Spectral gap of a quantum graph with eight vertices and 13 wires

The wires are AB, AC, AD, BE, DG, DH, EF, EG of length 1; BC, BF, CE, CG, FG of length 2. The Hamiltonian is −d²/dx², with ψ continuous and outgoing slopes that add up to zero at each vertex, so λ₁ = 0. Bound the gap λ₂. How far does it fall when a wire is cut at its midpoint?

Bounds are rounded outwards (lower ones down, upper ones up). Percentages and ratios come from the printed bounds.

Cutting DH disconnects the graph, so rearrangement compares it only with an interval of the same length 18 (Nicaise): λ₂ ≥ π²/324 ≥ 0.0304.

From above, take ψ linear on each wire, with A = 3, B = −2, C = 0, D = 8, E = −3, F = −5, G = 1, H = 12.

wire | ℓ | ∫ψ′² | ∫ψ | ∫ψ²
AB | 1 | 25 | 1/2 | 7/3
AC | 1 | 9 | 3/2 | 3
AD | 1 | 25 | 11/2 | 97/3
BC | 2 | 2 | −2 | 8/3
BE | 1 | 1 | −5/2 | 19/3
BF | 2 | 9/2 | −7 | 26
CE | 2 | 9/2 | −3 | 6
CG | 2 | 1/2 | 1 | 2/3
DG | 1 | 49 | 9/2 | 73/3
DH | 1 | 16 | 10 | 304/3
EF | 1 | 4 | −4 | 49/3
EG | 1 | 16 | −1 | 7/3
FG | 2 | 18 | −4 | 14
all | 18 | 349/2 | −1/2 | 713/3

With its mean removed, λ₂ ≤ (349/2)/(713/3 − (−1/2)²/18) = 12564/17111 ≤ 0.7343.

On all such functions, ∫ψ′² − 0.72∫ψ² has the diagonal (2.28, 1.56, 0.82, 2.28, 2.3, 0.8, 1.56, 0.76) and the off-diagonals −1.12 for ℓ = 1 and −0.74 for ℓ = 2. Of its pivots 2.28, 1.01, −1.38, 2.57, 3.75, 0.697, 1.84, 0.020, one is negative, so these functions' gap exceeds 0.72. The rest of a general ψ vanishes at the vertices, adds its energy without a cross term, and costs at least π²/4. By Cauchy–Schwarz, 1/λ₂ ≤ 1/0.72 + 4/π², so λ₂ ≥ 0.5573. Dividing the wires into equal elements, the same two arguments give:

length | nodes | lower | upper | width/upper | time
1 | 13 | 0.655 | 0.703 | 6.8% | 1 ms
1/2 | 31 | 0.663 | 0.675 | 1.8% | 2 ms
1/4 | 67 | 0.6645 | 0.6674 | 0.43% | 4 ms
1/8 | 139 | 0.66493 | 0.66565 | 0.11% | 10 ms

On a wire of length ℓ, a solution of energy k² is fixed by its end values, which allows an exact count. The number of levels below k² is Σ⌊kℓ/π⌋ plus the number of negative Gaussian pivots of the vertex matrix with diagonal Σ cot kℓ and off-diagonals −1/sin kℓ.

Here every kℓ is below π, so only the pivots count.

k | pivots, A to H | count
0.81551 | 2.82, 1.09, −2.45, 2.91, 4.38, 0.605, 1.91, 2.1×10⁻⁵ | 1
0.81552 | 2.82, 1.09, −2.45, 2.91, 4.38, 0.605, 1.91, −2.5×10⁻⁵ | 2

The count alone gives 0.665056 ≤ λ₂ ≤ 0.665073, and its lower bound is 22 times the first one.

A cut only removes a constraint, so it cannot raise λ₂. The same count is repeated for each wire that lies on a loop.

cut | trial ψ at its vertices | new λ₂ ≥ | new λ₂ ≤ | change of midpoint
DG | 8, 1 | 0.30091 | 0.30092 | −55%
FG | −5, 1 | 0.45214 | 0.45215 | −32%
AB | 3, −2 | 0.43229 | 0.43230 | −35%
AD | 3, 8 | 0.33101 | 0.33102 | −50%
EG | −3, 1 | 0.47773 | 0.47774 | −28%
AC | 3, 0 | 0.51134 | 0.51135 | −23%
BF | −2, −5 | 0.47798 | 0.47799 | −28%
CE | 0, −3 | 0.50700 | 0.50701 | −24%
BC | −2, 0 | 0.55565 | 0.55566 | −16%
EF | −3, −5 | 0.48607 | 0.48608 | −27%
BE | −2, −3 | 0.57422 | 0.57423 | −14%
CG | 0, 1 | 0.48251 | 0.48252 | −27%

Among these, the largest fall is 55%, for DG.